A lower bound worked in full for H₂SiCHCHO with Si–C2 at 2.5 Å, (4e, 4o)

The model geometry is planar Cs, with these bond lengths in Å: C1–O 1.21; C1–C2 1.46; Si–C2 1.73; C1–H1 1.11; C2–H2 1.09; Si–H3 1.48; Si–H4 1.48. Angles: Si–C2–C1 122°, O–C1–C2 125°, H2–C2–C1 118°, H1–C1–C2 115°, H3–Si–C2 125°, H4–Si–C2 121°. Dihedrals: Si–C2–C1–O 0°, H3–Si–C2–C1 0°. From there Si–C2 is set to 2.5 Å, the pieces moving rigidly. H is the Coulomb Hamiltonian of 4 electrons in the 4 natural orbitals of a ¹A′ CASSCF/6-31G solution, with 17 inner orbitals (15 a′, 2 a″) kept full.

Orbitals (Cs labels; main atomic weights):
1 (a′): σ(Si–C2); C2 2p 40%, Si 3p 32%
2 (a″): π(Si–C2); C2 2p 49%, Si 3p 44%
3 (a″): π*(Si–C2); Si 3p 56%, C2 2p 40%
4 (a′): σ*(Si–C2); C2 2p 31%, Si 3p 29%, Si 3s 19%

With E_pq = Σ_σ a†_pσ a_qσ, and leaving out the constant energy of the nuclei and inner orbitals, H = Σ h_pq E_pq + ½ Σ (pq|rs)(E_pq E_rs − δ_qr E_ps). The integrals below, rounded to whole millihartrees (mEh), define this finite model, whose lower bounds say nothing about the continuum. Those not related to them by permutation symmetry are zero.
h₁₁ = −1537, h₂₂ = −1218, h₃₃ = −1135, h₄₄ = −1248, h₁₄ = 148, h₂₃ = 166
(11|11) = 449, (22|22) = 316, (33|33) = 320, (44|44) = 428, (11|22) = 333, (11|33) = 324, (11|44) = 426, (22|33) = 313, (22|44) = 332, (33|44) = 332
(12|12) = 28, (13|13) = 15, (14|14) = 131, (23|23) = 126, (24|24) = 20, (34|34) = 26
(11|14) = −62, (11|23) = −51, (12|13) = −3, (12|24) = −2, (12|34) = 25, (13|24) = 17, (13|34) = −1, (14|22) = −46, (14|23) = 101, (14|33) = −30, (14|44) = −59, (22|23) = −53, (23|33) = −30, (23|44) = −45

Enclose its lowest singlet energy E by a trial state and a certificate short enough to check.

Energy bounds are rounded outwards (lower ones down, upper ones up), and floors on eigenvalues and the certificate's constant are rounded down. Gaps come from the printed energies.

The determinant Φ with occupations |2200⟩ has E₀ = 2h₁₁ + 2h₂₂ + (11|11) + (22|22) + 4(11|22) − 2(12|12) = −3469. These orthogonal functions have its spin:
E₃₂²Φ/2, with coupling to Φ (23|23) = 126, lies −2h₂₂ + 2h₃₃ − (22|22) + (33|33) − 4(11|22) + 4(11|33) + 2(12|12) − 2(13|13) = 160 above it
E₄₁²Φ/2, with coupling to Φ (14|14) = 131, lies −2h₁₁ + 2h₄₄ − (11|11) + (44|44) − 4(11|22) + 4(22|44) + 2(12|12) − 2(24|24) = 569 above it
E₃₁²E₄₂²Φ/4, with coupling to Φ 0
E₃₂E₄₁Φ, with squared norm 4 and coupling to Φ −2(13|24) + 4(14|23) = 370
On Φ and these, H − E₀ has the lower triangle [0; 126, 160; 131, 0, 569; 0, 131, 126, 727; 370, 354, 354, 370, 2414]. The coefficients 1, −0.45, −0.18, 0.13, −0.07 give E ≤ −3469 − 134.1445/1.2714 ≤ −3574.50. Full CI, which is numerically exact, gives E ≤ −3584.834, so the correlation energy E₀ − E is 115.834 mEh.

On 4 electrons, H is a sum over pairs of K = (h + h′)/3 + v, where h and h′ act on the pair's two electrons and v is their repulsion. A singlet has on average 3 singlet and 3 triplet pairs. Each costs at least K's lowest eigenvalue for its spin (the D condition). The normalized pair 11 has 2×(−1537)/3 + 449 = −575.7, and 12 has (−1537 − 1218)/3 + 333 ± 28. Here are K's blocks, as rounded lower triangles, each with a floor on its eigenvalues that was proved by exact elimination.
Singlet 11, 14, 22, 23, 33, 44: [−575.7; −17.9, −371.3; 28.0, −2.8, −496.0; −4.2, 42.0, 3.3, −345.3; 15.0, −1.4, 126.0, 35.8, −436.7; 131.0, −13.7, 20.0, 0, 26.0, −404.0] ≥ −649.6
Singlet 12, 13, 24, 34: [−557.3; 1.3, −551.7; 1.3, 126.0, −470.0; 118.0, 18.3, 10.3, −436.3] ≥ −644.8
Triplet 12, 13, 24, 34: [−613.3; 7.3, −581.7; −5.3, −76.0, −510.0; −84.0, −20.3, 10.3, −488.3] ≥ −655.8
Triplet 14, 23: [−633.3; 8.0, −597.3] ≥ −635.1
So E ≥ −3×649.6 − 3×655.8 = −3916.2, a gap of 286% of the correlation energy.

Holes give the Q condition. The full shell has the Fock elements F₁₁ = −1537 + 449 + 2×333 − 28 + 2×324 − 15 + 2×426 − 131 = 904, F₂₂ = −1218 + 316 + 2×333 − 28 + 2×313 − 126 + 2×332 − 20 = 880, F₃₃ = −1135 + 320 + 2×324 − 15 + 2×313 − 126 + 2×332 − 26 = 956, F₄₄ = −1248 + 428 + 2×426 − 131 + 2×332 − 20 + 2×332 − 26 = 1183, F₁₄ = −122 and F₂₃ = −106, and the energy tr(h + F) = −1215. Its 4 holes have −F for h and the same repulsion, and form 3 singlet and 3 triplet pairs.
Singlet 11, 14, 22, 23, 33, 44: [−153.7; −30.2, −138.7; 28.0, −2.8, −270.7; −4.2, 42.0, −25.0, −173.0; 15.0, −1.4, 126.0, 7.5, −317.3; 131.0, −25.9, 20.0, 0, 26.0, −360.7] ≥ −433.7
Singlet 12, 13, 24, 34: [−233.7; −18.7, −281.0; −7.3, 126.0, −335.7; 118.0, 9.7, −9.7, −355.0] ≥ −448.0
Triplet 12, 13, 24, 34: [−289.7; −12.7, −311.0; 3.3, −76.0, −375.7; −84.0, −11.7, −9.7, −407.0] ≥ −458.2
Triplet 14, 23: [−400.7; 8.0, −425.0] ≥ −427.4
So E ≥ −1215 − 3×448.0 − 3×458.2 = −3933.6, a gap of 301%.

Subtracting squares first does better. Let γ_pq = ⟨E_pq⟩ and Γ_pq,rs = Σ_στ ⟨a†_pσ a†_qτ a_sτ a_rσ⟩ = Γ_qp,sr = Γ_rs,pq in a real state, so that ⟨H⟩ = Σ h_pq γ_pq + ½ Σ (pr|qs) Γ_pq,rs. ‖B‖² is ⟨B†B⟩ summed over any spin components, P†_pq = a†_p↑a†_q↓ + a†_q↑a†_p↓ (one term if p = q), and σ_pq = a†_p σ a_q with Pauli's matrices.
s₁ = ‖E₁₄ + 0.74E₂₃ + 0.53E₃₂ + 0.32E₄₁‖² = 0.1024γ₁₁ + 0.2809γ₂₂ + 0.5476γ₃₃ + γ₄₄ + 1.1024Γ₁₄,₄₁ + 0.8285Γ₂₃,₃₂ + 0.64Γ₁₁,₄₄ + 1.5336Γ₁₂,₄₃ + 1.8192Γ₁₃,₄₂ + 0.7844Γ₂₂,₃₃
s₂ = ‖σ₁₁ + σ₄₄ + 0.37σ₃₃‖² = 3γ₁₁ + 0.4107γ₃₃ + 3γ₄₄ − 3Γ₁₁,₁₁ − 0.74Γ₁₃,₁₃ − 1.48Γ₁₃,₃₁ − 2Γ₁₄,₁₄ − 4Γ₁₄,₄₁ − 0.4107Γ₃₃,₃₃ − 0.74Γ₃₄,₃₄ − 1.48Γ₃₄,₄₃ − 3Γ₄₄,₄₄
s₃ = ‖P†₁₁ − 0.35P†₁₄ + 0.21P†₄₄‖² = 1.2891 − 1.1225γ₁₁ − 0.1666γ₄₄ + 0.847γ₁₄ + 0.5Γ₁₁,₁₁ + 0.1225Γ₁₄,₁₄ + 0.1225Γ₁₄,₄₁ + 0.02205Γ₄₄,₄₄ − 0.7Γ₁₁,₁₄ + 0.21Γ₁₁,₄₄ − 0.147Γ₁₄,₄₄
s₄ = ‖P†₁₁ + 0.76P†₂₂ + 0.32P†₃₃ + 0.27P†₄₄‖² = 1.7529 − γ₁₁ − 0.5776γ₂₂ − 0.1024γ₃₃ − 0.0729γ₄₄ + 0.5Γ₁₁,₁₁ + 0.2888Γ₂₂,₂₂ + 0.0512Γ₃₃,₃₃ + 0.03645Γ₄₄,₄₄ + 0.76Γ₁₁,₂₂ + 0.32Γ₁₁,₃₃ + 0.27Γ₁₁,₄₄ + 0.2432Γ₂₂,₃₃ + 0.2052Γ₂₂,₄₄ + 0.0864Γ₃₃,₄₄
s₅ = ‖E₃₃ + 0.99E₂₂ − 0.97E₁₁ − 0.97E₄₄‖² = 0.9409γ₁₁ + 0.9801γ₂₂ + γ₃₃ + 0.9409γ₄₄ + 0.9409Γ₁₁,₁₁ − 1.9206Γ₁₂,₁₂ − 1.94Γ₁₃,₁₃ + 1.8818Γ₁₄,₁₄ + 0.9801Γ₂₂,₂₂ + 1.98Γ₂₃,₂₃ − 1.9206Γ₂₄,₂₄ + Γ₃₃,₃₃ − 1.94Γ₃₄,₃₄ + 0.9409Γ₄₄,₄₄
s₆ = ‖E₁₄ + 0.23E₄₁ + 0.2E₃₂ + 0.17E₃₃‖² = 0.0529γ₁₁ + 0.04γ₂₂ + 0.0289γ₃₃ + γ₄₄ + 0.068γ₂₃ + 1.0529Γ₁₄,₄₁ + 0.04Γ₂₃,₃₂ + 0.0289Γ₃₃,₃₃ + 0.46Γ₁₁,₄₄ + 0.4Γ₁₂,₄₃ + 0.092Γ₁₃,₄₂ + 0.4182Γ₁₃,₄₃ + 0.068Γ₂₃,₃₃
s₇ = ‖E₁₂ − 0.77E₁₃ + 0.7E₄₃ − 0.1E₄₂‖² = 1.01γ₂₂ + 1.0829γ₃₃ − 1.68γ₂₃ + Γ₁₂,₂₁ + 0.5929Γ₁₃,₃₁ + 0.01Γ₂₄,₄₂ + 0.49Γ₃₄,₄₃ − 0.2Γ₁₂,₂₄ − 1.54Γ₁₂,₃₁ + 0.154Γ₁₂,₃₄ + 1.4Γ₁₃,₂₄ − 1.078Γ₁₃,₃₄ − 0.14Γ₂₄,₄₃
s₈ = ‖E₁₃ + 0.62E₁₂ + 0.23E₄₃ + 0.15E₄₂‖² = 0.4069γ₂₂ + 1.0529γ₃₃ + 1.309γ₂₃ + 0.3844Γ₁₂,₂₁ + Γ₁₃,₃₁ + 0.0225Γ₂₄,₄₂ + 0.0529Γ₃₄,₄₃ + 0.186Γ₁₂,₂₄ + 1.24Γ₁₂,₃₁ + 0.3Γ₁₂,₃₄ + 0.2852Γ₁₃,₂₄ + 0.46Γ₁₃,₃₄ + 0.069Γ₂₄,₄₃
s₉ = ‖P†₂₂ − 0.46P†₂₃ + 0.4P†₃₃‖² = 1.5832 − 1.2116γ₂₂ − 0.3716γ₃₃ + 1.288γ₂₃ + 0.5Γ₂₂,₂₂ + 0.2116Γ₂₃,₂₃ + 0.2116Γ₂₃,₃₂ + 0.08Γ₃₃,₃₃ − 0.92Γ₂₂,₂₃ + 0.4Γ₂₂,₃₃ − 0.368Γ₂₃,₃₃
s₁₀ = ‖σ₃₃ − 0.88σ₁₁ + 0.51σ₄₄‖² = 2.3232γ₁₁ + 3γ₃₃ + 0.7803γ₄₄ − 2.3232Γ₁₁,₁₁ + 1.76Γ₁₃,₁₃ + 3.52Γ₁₃,₃₁ + 0.8976Γ₁₄,₁₄ + 1.7952Γ₁₄,₄₁ − 3Γ₃₃,₃₃ − 1.02Γ₃₄,₃₄ − 2.04Γ₃₄,₄₃ − 0.7803Γ₄₄,₄₄

In ⟨H⟩ − 102s₁ − 12.3s₂ − 36.8s₃ − 33s₄ − 8s₅ − 50s₆ − 19s₇ − 18s₈ − 21.4s₉ − 1.2s₁₀, these coefficients change:
constant: −1.2891×36.8 − 1.7529×33 − 1.5832×21.4 ≥ −139.17
γ₁₁: −1537 − 0.1024×102 − 3×12.3 + 1.1225×36.8 + 33 − 0.9409×8 − 0.0529×50 − 2.3232×1.2 ≈ −1523
γ₂₂: −1218 − 0.2809×102 + 0.5776×33 − 0.9801×8 − 0.04×50 − 1.01×19 − 0.4069×18 + 1.2116×21.4 ≈ −1238.02
γ₃₃: −1135 − 0.5476×102 − 0.4107×12.3 + 0.1024×33 − 8 − 0.0289×50 − 1.0829×19 − 1.0529×18 + 0.3716×21.4 − 3×1.2 ≈ −1237.15
γ₄₄: −1248 − 102 − 3×12.3 + 0.1666×36.8 + 0.0729×33 − 0.9409×8 − 50 − 0.7803×1.2 ≈ −1436.83
γ₁₄: 296 − 0.847×36.8 ≈ 264.83
γ₂₃: 332 − 0.068×50 + 1.68×19 − 1.309×18 − 1.288×21.4 ≈ 309.39
Γ₁₁,₁₁: 224.5 + 3×12.3 − 0.5×36.8 − 0.5×33 − 0.9409×8 + 2.3232×1.2 ≈ 221.76
Γ₁₂,₁₂: 333 + 1.9206×8 ≈ 348.36
Γ₁₂,₂₁: 28 − 19 − 0.3844×18 ≈ 2.08
Γ₁₃,₁₃: 324 + 0.74×12.3 + 1.94×8 − 1.76×1.2 = 346.51
Γ₁₃,₃₁: 15 + 1.48×12.3 − 0.5929×19 − 18 − 3.52×1.2 ≈ −0.29
Γ₁₄,₁₄: 426 + 2×12.3 − 0.1225×36.8 − 1.8818×8 − 0.8976×1.2 ≈ 429.96
Γ₁₄,₄₁: 131 − 1.1024×102 + 4×12.3 − 0.1225×36.8 − 1.0529×50 − 1.7952×1.2 ≈ 8.45
Γ₂₂,₂₂: 158 − 0.2888×33 − 0.9801×8 − 0.5×21.4 ≈ 129.93
Γ₂₃,₂₃: 313 − 1.98×8 − 0.2116×21.4 ≈ 292.63
Γ₂₃,₃₂: 126 − 0.8285×102 − 0.04×50 − 0.2116×21.4 ≈ 34.96
Γ₂₄,₂₄: 332 + 1.9206×8 ≈ 347.36
Γ₂₄,₄₂: 20 − 0.01×19 − 0.0225×18 ≈ 19.41
Γ₃₃,₃₃: 160 + 0.4107×12.3 − 0.0512×33 − 8 − 0.0289×50 − 0.08×21.4 + 3×1.2 ≈ 155.81
Γ₃₄,₃₄: 332 + 0.74×12.3 + 1.94×8 + 1.02×1.2 ≈ 357.85
Γ₃₄,₄₃: 26 + 1.48×12.3 − 0.49×19 − 0.0529×18 + 2.04×1.2 ≈ 36.39
Γ₄₄,₄₄: 214 + 3×12.3 − 0.02205×36.8 − 0.03645×33 − 0.9409×8 + 0.7803×1.2 ≈ 242.29
Γ₁₁,₁₄: −124 + 0.7×36.8 = −98.24
Γ₁₁,₂₂: 28 − 0.76×33 = 2.92
Γ₁₁,₃₃: 15 − 0.32×33 = 4.44
Γ₁₁,₄₄: 131 − 0.64×102 − 0.21×36.8 − 0.27×33 − 0.46×50 ≈ 26.08
Γ₁₂,₂₄: −4 + 0.2×19 − 0.186×18 ≈ −3.55
Γ₁₂,₃₁: −6 + 1.54×19 − 1.24×18 = 0.94
Γ₁₂,₃₄: 34 − 0.154×19 − 0.3×18 ≈ 25.67
Γ₁₂,₄₃: 202 − 1.5336×102 − 0.4×50 ≈ 25.57
Γ₁₃,₂₄: 50 − 1.4×19 − 0.2852×18 ≈ 18.27
Γ₁₃,₃₄: −2 + 1.078×19 − 0.46×18 ≈ 10.2
Γ₁₃,₄₂: 202 − 1.8192×102 − 0.092×50 ≈ 11.84
Γ₁₃,₄₃: −60 − 0.4182×50 = −80.91
Γ₁₄,₄₄: −118 + 0.147×36.8 ≈ −112.59
Γ₂₂,₂₃: −106 + 0.92×21.4 ≈ −86.31
Γ₂₂,₃₃: 126 − 0.7844×102 − 0.2432×33 − 0.4×21.4 ≈ 29.41
Γ₂₂,₄₄: 20 − 0.2052×33 ≈ 13.23
Γ₂₃,₃₃: −60 − 0.068×50 + 0.368×21.4 ≈ −55.52
Γ₂₄,₄₃: 0.14×19 − 0.069×18 ≈ 1.42
Γ₃₃,₄₄: 26 − 0.0864×33 ≈ 23.15
Sharing each, unrounded, among its equal moments gives new integrals, and a new K.
Singlet 11, 14, 22, 23, 33, 44: [−571.81; −7.05, −548.20; 2.92, −2.83, −565.49; −4.24, 42.00, 11.89, −497.46; 4.44, −1.41, 29.41, 33.66, −513.16; 26.08, −17.19, 13.23, 0, 23.15, −473.29] ≥ −578.90
Singlet 12, 13, 24, 34: [−569.89; 1.04, −573.82; −3.64, 15.05, −524.85; 25.62, 8.78, 7.27, −497.09] ≥ −578.73
Triplet 12, 13, 24, 34: [−574.05; 0.10, −573.25; 0.09, 3.21, −563.66; 0.05, 1.42, 5.86, −569.87] ≥ −574.34
Triplet 14, 23: [−565.10; 8.00, −567.39] ≥ −574.33
So E ≥ −139.17 − 3×578.90 − 3×574.34 = −3598.89, a gap of 12%, and with the short trial state −3598.89 ≤ E ≤ −3574.50.

What each square buys, with the weights optimized afresh each time:
square | E ≥ with those up to it | E ≥ with all but it
s₁ | −3742.8 | −3827
s₂ | −3691.8 | −3659.8
s₃ | −3669.1 | −3617.1
s₄ | −3653.1 | −3636.7
s₅ | −3642.5 | −3619.4
s₆ | −3631.9 | −3622.6
s₇ | −3614.5 | −3620.7
s₈ | −3611.0 | −3610.9
s₉ | −3600.8 | −3611.0
s₁₀ | −3597.6 | −3600.8

A semidefinite program over all squares of aa, a†a† and a†a (DQG) certifies −3589.17 (a gap of 3.7%, in 0.06 s). Adding T1 and T2′, the sums of two squares of cubic operators whose three-electron terms cancel, gives −3585.369 (a gap of 0.46%, in 0.2 s).